Ground-state phase diagram of the hard-core lattice gas on the breathing kagome lattice

The infinite breathing kagome lattice has sites (0,0), (2,0), (0,2), repeated with periods (5,0) and (0,5), with metric R² = x² + xy + y². Each site has an occupation n = 0 or 1, and H = Σ V nᵢnⱼ − Σ μ nᵢ, counting each pair once, with couplings labelled by symmetry class. No two particles may form a pair of class 1.

class | R² | example | pairs per site
1 | 4 | (0,0) to (2,0) | 1
2 | 9 | (−3,0) to (0,0) | 1
3 | 19 | (−3,0) to (0,2) | 2
4 | 25 | (0,0) to (5,0) | 2

Bound the ground-state energy per site, E₀, for all real V₂, V₃, V₄ and μ.

With spatial averages θ = ⟨n⟩ and P = ⟨nᵢnⱼ⟩, the energy per site is E = −μθ + V₂P₂ + 2V₃P₃ + 2V₄P₄. An inequality that holds in every state of a small cluster can be averaged over all the cluster's symmetry images. That makes it a linear constraint on these moments in any configuration, periodic or not. Below, a, b, c, … are the values on a cluster's sites, in order, and brackets give the classes of their pairs.

On the 4-site cluster a (−3,0), b (0,0), c (2,0), d (0,2) [bc, bd, cd excluded; ab in class 2; ad in 3; ac in 4], the integer N = b+c+d−a has ⟨N⟩ = 2θ and ⟨N²⟩ = 4θ − 2P₂ − 2P₃ − 2P₄, so N(N−1) ≥ 0 gives L₁ = θ − P₂ − P₃ − P₄ ≥ 0.
On the sites of L₁, N = a+b+c+d has ⟨N⟩ = 4θ and ⟨N²⟩ = 4θ + 2P₂ + 2P₃ + 2P₄, so (N−1)(N−2) ≥ 0 gives L₂ = 1 − 4θ + P₂ + P₃ + P₄ ≥ 0.
On the 5-site cluster a (0,−3), b (−3,0), c (0,0), d (2,0), e (0,2) [cd, ce, de excluded; ab, ac, bc in 2; ad, be in 3; ae, bd in 4], N = a+b+c+d+e has ⟨N⟩ = 5θ and ⟨N²⟩ = 5θ + 6P₂ + 4P₃ + 4P₄, so (N−1)(N−2) ≥ 0 gives L₃ = 1 − 5θ + 3P₂ + 2P₃ + 2P₄ ≥ 0.
On a (5,−3), b (0,0), c (2,0), d (5,0), e (7,0), f (10,0), g (0,2), k (5,2), l (−3,5), m (0,5), o (2,5), p (5,5), r (7,5), s (0,7), t (5,7), u (0,10), add these lines, whose means follow the arrows:
  −(f + r + t + u) − 2p − 3(e + s) − 4(a + b + c + g + l) − 5(d + m) − 6(k + o) → −54θ
  6ko + 5(cd + gm) + 4(ac + ad + gl + kp + lm + op) + ef + su → 42P₂
  4(ab + ae + bl + ls) + 3(cm + dg + ep + ps) + ck + do + fk + go + km + kr + ot + ou → 36P₃
  4(ak + bd + bm + lo) + 3(ag + cl + eo + ks) + ce + df + dp + gs + kt + mp + mu + or → 36P₄
  dr + et + mt + rs − (cs + ds + eg + em) → 0, in a further class 5, with R² = 39
  af + fo + ku + lu − 2(cp + gp) → 0, in a further class 6, with R² = 49
Over 4,096 allowed states the least sum is −10, so L₄ = 5 − 27θ + 21P₂ + 18P₃ + 18P₄ ≥ 0.

These, with the obvious P₂ ≥ 0, P₃ ≥ 0 and P₄ ≥ 0, enclose a polytope with 9 vertices. As E is linear, its least value at a vertex bounds E₀ from below.

vertex | k with Lₖ = 0 | θ | P₂ | P₃ | P₄ | E
I | 1, 2, 3 | 1/3 | 0 | 0 | 1/3 | (2V₄ − μ)/3
II | 1 | 0 | 0 | 0 | 0 | 0
III | 1, 2 | 1/3 | 1/3 | 0 | 0 | (V₂ − μ)/3
IV | 1, 2, 3 | 1/3 | 0 | 1/3 | 0 | (2V₃ − μ)/3
V | 3, 4 | 2/9 | 0 | 0 | 1/18 | (V₄ − 2μ)/9
VI | 2, 3 | 2/7 | 1/7 | 0 | 0 | (V₂ − 2μ)/7
VII | 3, 4 | 2/9 | 0 | 1/18 | 0 | (V₃ − 2μ)/9
VIII | 4 | 5/27 | 0 | 0 | 0 | −5μ/27
IX | 3, 4 | 1/4 | 1/12 | 0 | 0 | (V₂ − 3μ)/12

Periodic structures realize these:
I: particles only where x ≡ 2 mod 5 (3-site cell).
II: the empty lattice.
III: particles only where x − y ≡ 0 mod 3 (9-site cell).
IV: particles only where x − y ≡ 0, 7, 8 mod 15 (9-site cell).
V: particles only where 3x + y ≡ 1, 2 mod 15 (9-site cell).
VI: particles only where 2x − y ≡ 0, 3, 14, 19, 20, 28 mod 35 (21-site cell).
VII: particles only at (−3,−5), (5,−5), (0,0), (−5,2), (5,2), (−3,5), with periods (15,0), (0,15) (27-site cell).
VIII: particles only at (5,−5), (0,0), (7,0), (−5,5), (0,7), with periods (15,0), (0,15) (27-site cell).
IX: particles only at (0,−13), (5,−5), (−3,0), (0,0), (7,0), (7,5), (−5,7), (0,7), (0,10), with periods (10,10), (−10,20) (36-site cell).

As all 9 are realized, the bound is always exact. A realized vertex is a ground state wherever no adjacent vertex (in brackets) is lower, for example:
VII: 5V₃ ≥ μ (IV), V₄ ≥ V₃ (V), μ ≥ 3V₃ (VIII), 3V₂ ≥ 4V₃ + μ (IX).
VIII: μ ≥ 0 (II), 3V₄ ≥ μ (V), 3V₃ ≥ μ (VII), 9V₂ ≥ 7μ (IX).
IX: 4V₄ + μ ≥ 3V₂ (V), 5V₂ ≥ 3μ (VI), 4V₃ + μ ≥ 3V₂ (VII), 7μ ≥ 9V₂ (VIII).

The last table starts from the box in which each moment has its own range, and admits the Lₖ by cluster size. It counts the region's vertices and those that a structure realizes. The searches whose results were kept took 0.4 s, with candidate clusters and inequalities already listed.

inequalities | vertices | realized | relative volume
none | 16 | 1 | 2840
up to 4 sites | 5 | 4 | 1.09
up to 5 sites | 6 | 5 | 1.0005
up to 16 sites | 9 | 9 | 1.0000